Raising a 2-RDM bound without knowing the answer: the valence electrons of BeAs at 3.50 Å

BeAs, with its nuclei 3.50 Å apart along z. We keep 7 electrons in 8 delocalized ROHF/def2-TZVP orbitals of the doublet, named by their main parts, and freeze the other 30. Filled in the mean field: 1 = s(As), 2 = s(Be), 3 = px(As). Half filled: 4 = py(As). Empty: 5 = pz(As) − pz(Be), 6 = py(Be), 7 = px(Be), 8 = pz(As) + pz(Be).

H = Σ h_pq E_pq + ½ Σ (pq|rs)(E_pq E_rs − δ_qr E_ps), where E_pq = a_p†a_q + b_p†b_q, and a and b annihilate up and down electrons. Our bounds are for this finite model, defined by these rounded integrals, with h_pq = h_qp, (pq|rs) = (qp|rs) = (rs|pq) and all others zero. Repulsion integrals under 6 were replaced by their mean field. All energies are in millihartree.
h11 = −2524, h22 = −1457, h33 = −1995, h44 = −2012, h55 = −1863, h66 = −1238, h77 = −1242, h88 = −1436, h12 = 45, h15 = 48, h18 = 64, h25 = 200, h28 = −79, h37 = 44, h46 = 36, h58 = −291
(11|11) = 447, (11|22) = 162, (11|33) = 389, (11|44) = 394, (11|55) = 335, (11|66) = 146, (11|77) = 147, (11|88) = 213, (22|22) = 335, (22|33) = 156, (22|44) = 156, (22|55) = 208, (22|66) = 336, (22|77) = 335, (22|88) = 309, (33|33) = 376, (33|44) = 338, (33|55) = 293, (33|66) = 142, (33|77) = 144, (33|88) = 195, (44|44) = 389, (44|55) = 295, (44|66) = 143, (44|77) = 142, (44|88) = 196, (55|55) = 302, (55|66) = 193, (55|77) = 193, (55|88) = 240, (66|66) = 365, (66|77) = 326, (66|88) = 297, (77|77) = 364, (77|88) = 297, (88|88) = 314
(13|13) = 83, (14|14) = 85, (15|15) = 65, (18|18) = 20, (25|25) = 33, (26|26) = 71, (27|27) = 70, (28|28) = 58, (34|34) = 21, (35|35) = 18, (45|45) = 17, (56|56) = 7, (57|57) = 7, (58|58) = 72, (67|67) = 19, (68|68) = 17, (78|78) = 17
(11|12) = −17, (11|18) = −17, (11|25) = −54, (11|28) = 9, (11|37) = −19, (11|46) = −15, (11|58) = 101, (22|12) = 14, (22|15) = −24, (22|25) = 29, (22|28) = 25, (22|37) = 11, (22|46) = 8, (22|58) = −65, (33|12) = −14, (33|18) = −14, (33|25) = −45, (33|28) = 10, (33|37) = −18, (33|46) = −11, (33|58) = 80, (44|12) = −14, (44|18) = −14, (44|25) = −46, (44|28) = 10, (44|37) = −15, (44|46) = −14, (44|58) = 81, (55|12) = −6, (55|18) = −9, (55|25) = −29, (55|37) = −8, (55|46) = −6, (55|58) = 50, (66|12) = 14, (66|15) = −22, (66|25) = 36, (66|28) = 20, (66|37) = 11, (66|46) = 10, (66|58) = −68, (77|12) = 14, (77|15) = −22, (77|25) = 36, (77|28) = 20, (77|37) = 13, (77|46) = 8, (77|58) = −68, (88|12) = 10, (88|15) = −22, (88|18) = −7, (88|25) = 14, (88|28) = 22, (88|37) = 6, (88|58) = −42
(12|15) = −15, (12|18) = −6, (12|28) = 6, (12|58) = −11, (13|17) = −7, (13|27) = 7, (14|26) = 7, (15|18) = 33, (15|28) = −12, (15|58) = 11, (25|28) = −26, (25|58) = −38, (26|56) = 15, (26|68) = 6, (27|57) = 15, (27|78) = 6, (35|38) = 9, (37|58) = −10, (45|48) = 9, (46|58) = −8, (56|68) = −6, (57|78) = −6

We want a good lower bound on the energy E of the lowest doublet, and will compare with a trial state only at the end. The variational 2-RDM (two-electron reduced density matrix) lower bound, or bootstrap, is a semidefinite program. Its unknowns are the one- and two-body moments (expectation values), and it minimizes ⟨H⟩ under conditions that the true state meets. The moments that it finds, the minimizer, need not be those of any state. They can be taken real, and averaged over spin rotations and the changes of orbitals' signs that leave H unchanged. For an open shell, averaging over rotations makes the program smaller but the bound weaker. We start with the sum rules ⟨N⟩ = 7, ⟨E_pq N⟩ = 7⟨E_pq⟩ and ⟨S²⟩ = ¾, and with ⟨O†O⟩ ≥ 0 for every O that removes two electrons (the P condition), adds two (Q) or moves one (G). At each step we try further conditions, going on to larger ones, up to a limit, if none gains much. We shortlist them by their results, and from that list keep the cheapest that gains at least half as much as the best.

For orbital 1, say, α1 = a1†a1, β1 = b1†b1, α1′ = 1 − α1, n1 = E11, m1 = 2 − n1, q1 = n1 − 1, S1 is its spin, and s1 and d1 project on single and double occupation. Numbers are computed in floating point unless they are called proved. Proved bounds are rounded outwards. Unproved energies and gains can be off by 1 in their last digit, as we round them so that they add up. Working uses the printed numbers, an expectation value given without working uses the unrounded moments, and a 0 may be a small number rounded.

Step 1. P, Q and G give −8565.049. We show a few of the moments, rounded, in units of 10⁻⁴.
moment | meaning | minimizer
m2 | holes in s(Be) | 4323
n8 | electrons in orbital 8 | 2088
n7 | electrons in px(Be) | 1132
m2n8 | holes in s(Be) times electrons in orbital 8 | 3024
q3q5 | excess electrons in px(As) times excess electrons in orbital 5 | −2337
m2n7 | holes in s(Be) times electrons in px(Be) | 1711
S3·S4 | spin correlation of px(As) and py(As) | 2121
S2·S4 | spin correlation of s(Be) and py(As) | −1951
S2·S3 | spin correlation of s(Be) and px(As) | −1706
E53² | a pair from px(As) to orbital 5 | −3144
E72² | a pair from s(Be) to px(Be) | −2737
E62² | a pair from s(Be) to py(Be) | −2606

Erdahl's T1 condition is ⟨O†O + OO†⟩ ≥ 0 for any sum O of products of three annihilators. The three-body terms cancel. T2 is like T1, but for products of a creator followed by two annihilators. The negative eigenvalues of the whole T1 matrix, over spin orbitals, add up to −13979 in those units, with most weight on products of the orbitals 258 (13%), 345 (8%), 257 (6%) and 228 (4%). Those of T2 add up to −74661, led by 4†28 (3%), 2†24 (3%), 8†48 (3%) and 2†23 (2%).

To find the numbered tests, we scan thousands of simple inequalities at the minimizer, and pick a few that it breaks, favouring short ones with a large estimated gain.

(1) The spin of s(Be) can't pair fully with px(As), py(As) and orbital 5 at once. They have spin j ≤ 3/2, and its product with a spin ½ is at least −(j + 1)/2. So S2·(S3 + S4 + S5) ≥ −(5/4) s2.
⟨(5/4) s2 + S2·S3 + S2·S4 + S2·S5⟩ = (5/4)(2872) + (−1706) + (−1951) + (−1578) = −1645, which is impossible.

(2) X = α5 + α7 + α8 − α2′ takes integer values, so X(X − 1) ≥ 0.
⟨½X(X − 1)⟩ = ⟨α2′ − α2′α5 − α2′α7 − α2′α8 + α5α7 + α5α8 + α7α8⟩ = 2161 − 1815 − 385 − 766 + 132 + 112 + 186 = −375, which is impossible.

Braces limit O to some orbitals. Three sets in braces give the orbitals for each of O's three factors. Doublet or quartet limits O to that spin. We can ask that a few orbitals have a positive reduced density matrix, with only the electron numbers and spins that the other orbitals can complete. Its higher moments are new unknowns, shared with any other condition on those orbitals.
A condition's cost is its number of Lagrange multipliers: one for an equation or inequality, and r(r + 1)/2 for each spin block with r rows, which makes 6304 for P, Q and G. Its least eigenvalue is that of its matrix at the current minimizer, in the moments' units, with a row for each distinct product of operators. Its gain is the rise in the bound when we add it and solve again. A density matrix has a row for each allowed state. Higher moments are chosen to make the least eigenvalue as large as possible, even where kept conditions share them.
To search for good orbitals for a type of condition, we estimate the gains of many choices, solve with up to three of the most promising, and list the best. Other candidates may just take the orbitals of a numbered test. In all we solve with 12 conditions, and list 7.
condition | cost | least eigenvalue | gain
(2) alone | 1 | – | 0.731
(1) alone | 1 | – | 2.990
density matrix of {2,5,8} | 105 | −24 | 2.954
quartet T1 on {2,3,4,5,7,8} | 210 | −308 | 0.653
T1 on {2,3,5,8} | 220 | −509 | 0.943
T2 on {2,4,8}†{2,4}{5,8} | 378 | −433 | 1.012
doublet T1 on {3,5}{2,3,4,5}{3,4,5,8} | 406 | −496 | 1.147
We keep (1) alone, and the bound rises to −8562.059.

Step 2. From here on we mostly pick moments that have changed a lot, or that a test below depends on.
moment | meaning | last minimizer | minimizer
m2q5 | holes in s(Be) times excess electrons in orbital 5 | 836 | 1073
S2·S3 | spin correlation of s(Be) and px(As) | −1706 | −976
S3·S8 | spin correlation of px(As) and orbital 8 | −820 | −1074
S4·S5 | spin correlation of py(As) and orbital 5 | 275 | −354
E52 | an electron from s(Be) to orbital 5 | −1539 | −2006

The negative eigenvalues of T1 add up to −14639, led by 258 (16%), 345 (9%), 257 (6%) and 256 (5%). Those of T2 add up to −72322, led by 8†48 (3%), 8†38 (3%), 8†58 (3%) and 3†28 (2%).

(3) W = 3 S4·S8 + 2 S3·S8 vanishes unless orbital 8 has an unpaired electron. If only orbital 4 has one too, W ≥ −9/4, and if only 3 has, W ≥ −3/2. If both have, W is 5/4 in the quartet and −5/4 ± ½√7 in the doublets. So, rounding down, W ≥ −(21/8) s8.
⟨(21/8) s8 + 3 S4·S8 + 2 S3·S8⟩ = (21/8)(1086) + 3(−1078) + 2(−1074) ≈ −2531, which is impossible.

(4) X = α5 + α6 + α7 + α8 − α2′ takes integer values, so X(X − 1) ≥ 0.
⟨½X(X − 1)⟩ = ⟨α2′ − α2′α5 − α2′α6 − α2′α7 − α2′α8 + α5α6 + α5α7 + α5α8 + α6α7 + α6α8 + α7α8⟩ = 2216 − 1920 − 309 − 362 − 828 + 85 + 113 + 145 + 5 + 139 + 159 = −557, which is impossible.

(5) While orbital 8 holds one electron, the other orbitals have spin 0 or 1, to make ½ in all. Then S8·S = ½(S² + S8² − (S − S8)²) is ¾ or −¼. So S8·S ≥ −¼ s8.
⟨S8·S⟩ = ⟨¾ s8 + S1·S8 + S2·S8 + S3·S8 + S4·S8 + S5·S8 + S6·S8 + S7·S8⟩ = ¾(1086) + 0 + (−123) + (−1074) + (−1078) + (−333) + 44 + 50 = −1699.5
⟨¼ s8 + S8·S⟩ = ¼(1086) + (−1699.5) = −1428, which is impossible.

A triangle inequality says that the probabilities of an occupation pattern on three spin orbitals and of its opposite have a nonnegative sum. The Brillouin conditions are ⟨[H, E_pq]⟩ = 0, which holds in any eigenstate.
We solve with 17 conditions, and list 12.
condition | cost | least eigenvalue | gain
(5) alone | 1 | – | 2.876
(3) alone | 1 | – | 1.193
(4) alone | 1 | – | 2.468
(5) for every choice of orbitals | 8 | – | 8.294
Brillouin conditions | 28 | – | 0.095
density matrix of {2,5,8} | 105 | −26 | 3.461
T2 on {2,5,8}†{8}{2,4,5} | 216 | −366 | 1.499
T1 on {2,3,5,8} | 220 | −517 | 1.027
(3) for every choice of orbitals | 336 | – | 3.143
quartet T1 on {1,2,3,4,5,7,8} | 630 | −388 | 0.769
doublet T1 on {2,3,4}{2,3,5,8}{3,4,5,8} | 741 | −647 | 1.622
all triangle inequalities | 1120 | −386 | 1.415
We keep (5) for every choice of orbitals, and the bound rises to −8553.765.

Step 3. The unit is now 10⁻³.
moment | meaning | last minimizer | minimizer
S3·S5 | spin correlation of px(As) and orbital 5 | 42 | −74
S4·S5 | spin correlation of py(As) and orbital 5 | −35 | −181
E54² | a pair from py(As) to orbital 5 | −56 | −106
E62² | a pair from s(Be) to py(Be) | −249 | −279
E85n8 | an electron from orbital 5 to orbital 8, times electrons in orbital 8 | 33 | 2

The negative eigenvalues of T1 add up to −1027, led by 258 (19%), 344 (8%), 345 (7%) and 335 (7%). Those of T2 add up to −5524, led by 3†28 (4%), 8†48 (4%), 8†58 (3%) and 8†38 (2%).

(6) This tests the amplitude for moving an electron from orbital 5 to orbital 8 with the T2 operators u = b8†a4a8, v = b5†a4a5, w = b5†a4a8 and x = b8†a4a5, writing (u,v) for ⟨u†v + vu†⟩.
(u,u) = ⟨α4α8β8′ + α4′α8′β8⟩ = ⟨β8 + α4α8 − α4β8 − α8β8⟩ = 102 + 32 − 73 − 47 = 14
(v,v) = ⟨α4α5β5′ + α4′α5′β5⟩ = ⟨β5 + α4α5 − α4β5 − α5β5⟩ = 485 + 182 − 303 − 279 = 85
(w,w) = ⟨α4β5′α8 + α4′β5α8′⟩ = ⟨β5 − α4β5 + α4α8 − β5α8⟩ = 485 − 303 + 32 − 30 = 184
(x,x) = ⟨α4α5β8′ + α4′α5′β8⟩ = ⟨β8 + α4α5 − α4β8 − α5β8⟩ = 102 + 182 − 73 − 30 = 181
(u,v) = ⟨−a5†b8†b5a8⟩ = −20
(u,w) = ⟨b8†b5 − b8†b5α4 − b8†b5α8⟩ = 21 − (−44) − 1 = 64
(u,x) = ⟨a8†a5α4 − a8†a5β8⟩ = 72 − 1 = 71
(v,w) = ⟨a8†a5α4 − a8†a5β5⟩ = 72 − 11 = 61
(v,x) = ⟨b8†b5 − b8†b5α4 − b8†b5α5⟩ = 21 − (−44) − 11 = 54
(w,x) = ⟨−a8†b8†b5a5⟩ = 54
For O = 4u + 2v − w − x, (O,O) = 16(14) + 4(85) + 184 + 181 + 16(−20) − 8(64) − 8(71) − 4(61) − 4(54) + 2(54) = −823, which is impossible.

(7) An orbital that is empty or doubly occupied acts as a spin ½ (Anderson's pseudospin), which adding a pair flips. W = ¼[(n4 − 1)(n5 − 1) − (E45² + E54²)] is a product of the pseudospins of py(As) and orbital 5. It is ¼ or −¾ if neither is singly occupied, and otherwise 0. So W ≤ ¼(1 − s4).
⟨¼(1 − s4) − W⟩ = ⟨¼ − ¼ s4 − ¼ q4q5 + ½ E54²⟩ = 250 − ¼(912) − ¼(4) + ½(−106) = −32, which is impossible.

We solve with 15 conditions, and list 10.
condition | cost | least eigenvalue | gain
(7) alone | 1 | – | 0.057
(6) alone | 1 | – | 0.556
density matrix of {4,5} | 15 | −16 | 0.057
T2 on {5,8}†{4}{5,8} | 46 | −42 | 0.604
density matrix of {2,5,8} | 105 | −2.9 | 3.613
T1 on {2,5}{3,8}{2,3,7,8} | 289 | −54 | 1.014
quartet T1 on {1,2,3,4,5,7,8} | 630 | −26 | 0.323
T2 on {3,5,8}†{4,5}{3,4,8} | 681 | −60 | 2.023
T1 on {2,3,4,5,8} | 875 | −62 | 1.939
density matrix of {3,4,5,8} | 944 | −1.4 | 7.842
We keep the density matrix of {3,4,5,8}, and the bound rises to −8545.923.

Step 4.
moment | meaning | last minimizer | minimizer
d7 | px(Be) doubly occupied | 33 | 34
q5 | excess electrons in orbital 5 | −31 | −124
S3·S7 | spin correlation of px(As) and px(Be) | −26 | −43
S4·S5 | spin correlation of py(As) and orbital 5 | −181 | −271
E51² | a pair from s(As) to orbital 5 | 18 | −17

The negative eigenvalues of T1 add up to −592, led by 258 (16%), 335 (10%), 228 (8%) and 227 (6%). Those of T2 add up to −3022, led by 7†37 (4%), 2†25 (3%), 6†46 (2%) and 7†28 (2%).

(8) The spin of px(As) can couple to px(Be) only while that holds one electron, and S3·S7 is −¾ in a singlet and ¼ in a triplet. So S3·S7 ≥ −¾ s7.
⟨¾ s7 + S3·S7⟩ = ¾(29) + (−43) = −21.25, which is impossible.

T2′ extends T2 by letting each of its two squares add its own single annihilators, on any of the same orbitals, to O.
We solve with 19 conditions, and list 12.
condition | cost | least eigenvalue | gain
(8) alone | 1 | – | 0.162
(8) for every choice of orbitals | 56 | – | 0.373
density matrix of {2,5,8} | 105 | −1.5 | 1.683
doublet T1 on {3,4,5}{3,4,5}{2,4,5,7} | 351 | −24 | 0.321
T2 on {2,3,5,7}†{7}{2,3,5} | 378 | −26 | 0.363
quartet T1 on {1,2,3,4,5,7,8} | 630 | −16 | 0.131
T1 on {2,5,6,7,8} | 875 | −29 | 1.125
T1 on {3,4,5}{2,3,4,5}{4,5,7,8} | 1217 | −44 | 0.672
quartet T1 | 1596 | −16 | 0.137
density matrices of {1,2,5,8} and {2,3,5,7} | 1888 | −1.1 | 5.459
T2′ on {3,4,6,7}†{3,4,7}{3,4,6,7} | 2646 | −28 | 0.733
T1 on {1,2,5,6,7,8} | 2695 | −31 | 1.544
We keep the density matrices of {1,2,5,8} and {2,3,5,7}, and the bound rises to −8540.464.

Step 5.
moment | meaning | last minimizer | minimizer
n6 | electrons in py(Be) | 77 | 74
s5 | orbital 5 singly occupied | 524 | 690
S2·S4 | spin correlation of s(Be) and py(As) | −15 | −77
S4·S6 | spin correlation of py(As) and py(Be) | −23 | −35
E62² | a pair from s(Be) to py(Be) | −291 | −298

The negative eigenvalues of T1 add up to −264, led by 226 (10%), 345 (9%), 228 (8%) and 227 (8%). Those of T2 add up to −1362, led by 6†46 (8%), 6†56 (4%), 6†36 (4%) and 2†44 (3%).

(9) The spin of py(As) can couple to py(Be) only while that holds one electron. So S4·S6 ≥ −¾ s6.
⟨¾ s6 + S4·S6⟩ = ¾(7) + (−35) = −29.75, which is impossible.

We solve with 15 conditions, and list 11.
condition | cost | least eigenvalue | gain
(9) alone | 1 | – | 0.228
Brillouin conditions | 28 | – | 0.053
density matrix of {2,5,8} | 105 | 0.02 | 0.000
T1 on {2,5,6,7,8} | 875 | −11 | 0.492
doublet T1 on {2,3,5}{3,4,5}{3,4,5,6,8} | 1035 | −18 | 0.191
T1 on {2,3,4,6}{2,3,4,5,6}{2,3,5,6,7,8} | 4381 | −21 | 0.267
T1 on {5,6,7,8}{2,3,6,7,8}{2,3,4,5,7,8} | 5545 | −15 | 0.715
T1 on {1,2,4,5,6,7,8} | 6958 | −16 | 0.806
quartet T2 on {2,4,5,6,7,8}†{2,4,5,6,7,8}{3,4,5,6,7,8} | 8001 | −27 | 0.800
all of T1 | 15792 | −22 | 1.220
T2 on {2,4,6,7,8}†{2,4,5,6}{2,3,4,5,6,7,8} | 24195 | −33 | 1.057
The last addition has cut the gain of the density matrix of {2,5,8} from 1.683 to 0.000. We keep T1 on {5,6,7,8}{2,3,6,7,8}{2,3,4,5,7,8}, and the bound rises to −8539.749.

We stop here, as the conditions' gains have become small next to their total so far.

How much is still missing? The bound has risen by 25.300, while the sum of T2's negative eigenvalues, in units of 10⁻³, has gone from −7466 to −1068. But that sum can't see what T2 itself misses, so a small one doesn't mean a small gap. To know, we need an upper bound.
A configuration lists the number of electrons in each orbital. The upper bound comes from a trial state, here the lowest doublet eigenvector, at −8534.219. Its main configurations, with their weights rounded down, are 22111000 76.3%, 21111001 8.8%, 21112000 5.4%, 20111200 2.0%, 20111020 2.0%, 20111002 1.8%. So the gap was 30.830 and is now 5.530, with 82% of it closed.

These five additions cost 8386. Leaving out each addition in turn would lose 0.000, 7.307, 5.348, 4.367 and 0.715. So (1) could now be dropped. For comparison, P, Q and G would leave 25.882 with all of T1 at a cost of 15792, or 5.418 with all of T2′ at a cost of 164856.

For the member of the multiplet with Sz = S, which S₊ annihilates, instead of the average over rotations, P, Q and G alone would cost 18200 and leave an energy gap of 12.300.

For the conditions that we kept, the Lagrange multipliers write H as a constant plus terms with nonnegative expectation values (a sum-of-squares certificate, too long to print). Rounding them and the trial state, checking in exact arithmetic and rounding the result outwards proves −8539.750 ≤ E ≤ −8534.218.
Evaluating the certificate in the trial state shows where the remaining gap is, rounded so as to add up: 0.756 in P, 0.209 in Q, 2.018 in G, 0.192 in (5) for every choice of orbitals, 0.479 in the density matrix of {3,4,5,8}, 1.045 in the density matrices of {1,2,5,8} and {2,3,5,7} and 0.831 in T1 on {5,6,7,8}{2,3,6,7,8}{2,3,4,5,7,8}. The other condition has under 0.001.